How much charge puts SN²²⁺'s 1sσ level at −200?

An electron in ℝ³ has H = −½Δ − λ(16/r_A + 7/r_B) in atomic units, with A and B fixed 0.15 apart. 1sσ is the lowest level with axial angular momentum 0. We enclose the coupling λ at which its energy is −200.

Bounds are rounded outwards (lower ones down, upper ones up), and the denominator ⟨P·WP⟩ is rounded down. Gaps come from the printed bounds.

Put ξ = (r_A+r_B)/0.15, η = (r_B−r_A)/0.15 and ψ = e^(−1.5ξ)P(ξ,η). Times 2r_Ar_B, the equation becomes LP = λWP, with W = 3.45ξ + 1.35η ≥ 2.1 and
LP = −(ξ²−1)(P_ξξ − 3P_ξ) − 2ξ(P_ξ − 1.5P) − (1−η²)(P_ηη − 2.25P) + 2ηP_η.
L is symmetric for the weight e^(−3ξ), under which ξ and η are independent, with ⟨ξ⟩ = 4/3, ⟨ξ²⟩ = 17/9, ⟨ξ³⟩ = 26/9, ⟨ξ⁴⟩ = 131/27, ⟨η²⟩ = 1/3, ⟨η⁴⟩ = 1/5, ⟨η⁶⟩ = 1/7, ⟨η⁸⟩ = 1/9 and ⟨η¹⁰⟩ = 1/11.

λ is the lowest eigenvalue of this problem, and Temple's bound needs a floor ρ under the second. The values of 1/λ are the eigenvalues of the attraction relative to −½Δ + 200. For one charge Z they are (1/20)Z times 1 (once), 1/2, 1/3, …, from hydrogen's levels at m = 0. By Weyl's inequality, the sum's second is at most A's second plus B's first. So 1/λ₂ ≤ (4/5)(1/2) + (7/20)(1), and ρ = 4/3 will do. Adding the two top ones already gives λ ≥ 20/23.

L acts as
L(1) = 2.25 + 3ξ − 2.25η²,
L(η) = 4.25η + 3ξη − 2.25η³,
L(η²) = −2 + 8.25η² + 3ξη² − 2.25η⁴,
L(η³) = −6η + 14.25η³ + 3ξη³ − 2.25η⁵,
L(ξ) = −3 + 0.25ξ + 6ξ² − 2.25ξη²,
so P = 7 + ξ + 7η + 5η² + 2η³ has LP = 2.75 + 21.25ξ + 17.75η + 6ξ² + 21ξη + 25.5η² + 12.75ξη² + 12.75η³ + 6ξη³ − 11.25η⁴ − 4.5η⁵ and WP = 24.15ξ + 9.45η + 3.45ξ² + 25.5ξη + 9.45η² + 17.25ξη² + 6.75η³ + 6.9ξη³ + 2.7η⁴.
Then ⟨P·LP⟩/⟨P·WP⟩ ≈ 717.521/666.434, the mean, is between 1.0766 and 1.0767, so λ ≤ 1.0767. The residual f = LP − 1.08WP is
2.75 − 4.832ξ + 7.544η + 2.274ξ² − 6.54ξη + 15.294η² − 5.88ξη² + 5.46η³ − 1.452ξη³ − 14.166η⁴ − 4.5η⁵.
Averaged over η, f² is about 53.583 − 115.38ξ + 90.369ξ² − 30.890ξ³ + 5.1711ξ⁴, and its exact coefficients give ⟨f²⟩ ≤ 6.30. The variance is at most ⟨f²/W⟩/⟨P·WP⟩, and W ≥ 2.1 puts that under 6.30/(2.1×666.434) ≤ 0.00451. Temple's bound, mean − variance/(ρ − mean), is λ ≥ 1.0766 − 0.00451/(4/3 − 1.0767) ≥ 1.059.

Goerisch's device recovers what W ≥ 2.1 wastes: for any polynomial w, ⟨f²/W⟩ ≤ 2⟨fw⟩ − ⟨Ww²⟩ + ⟨(f−Ww)²⟩/2.1. From 3.00 at w = 0, the best w of degrees (0,1) in ξ and η gives 2.32 (λ ≥ 1.0630), (1,2) gives 1.49 (λ ≥ 1.0678), (1,4) gives 1.19 (λ ≥ 1.0696), (2,6) gives 1.10 (λ ≥ 1.0701) and (4,8) gives 1.09 (λ ≥ 1.0702).

At w = 0, dropping any term but the 7 from 7 + ξ + 7η + 5η² + 2η³ leaves [0.66, 1.15] without 7η, [0.69, 1.11] without 5η², [1.022, 1.081] without 2η³ and [1.050, 1.078] without ξ.

Lehmann's method maximizes Temple's bound over all P of given degrees in ξ and η, still with ρ = 4/3. The small w has the same degrees as P, and the large w, which the gap refers to, one more in ξ and two more in η. Each row raises whichever degree turns out to help more.
degrees | λ ≥ (small w) | λ ≥ (large w) | λ ≤ | gap/λ | time
(0,0) | 0.173 | 0.706 | 1.196 | 46% | 2 ms
(0,1) | 0.757 | 0.931 | 1.107 | 16% | 3 ms
(0,2) | 1.020 | 1.049 | 1.080 | 2.9% | 4 ms
(0,3) | 1.0546 | 1.0674 | 1.0769 | 0.88% | 6 ms
(1,3) | 1.0711 | 1.0732 | 1.0755 | 0.21% | 20 ms
(1,4) | 1.07454 | 1.07499 | 1.07535 | 0.033% | 30 ms
(2,4) | 1.075121 | 1.075219 | 1.075318 | 0.0092% | 50 ms
(2,5) | 1.075261 | 1.075291 | 1.075315 | 0.0022% | 80 ms
(3,5) | 1.0753039 | 1.0753089 | 1.0753134 | 0.00042% | 0.1 s

By scaling, charges 16 and 7 at the distance 0.15λ have the energy (−200)/λ². By the virial theorem, distance times energy falls as they part, so SN²²⁺ at 0.15 has 1sσ above (−200)/1.075308 ≥ −186.0.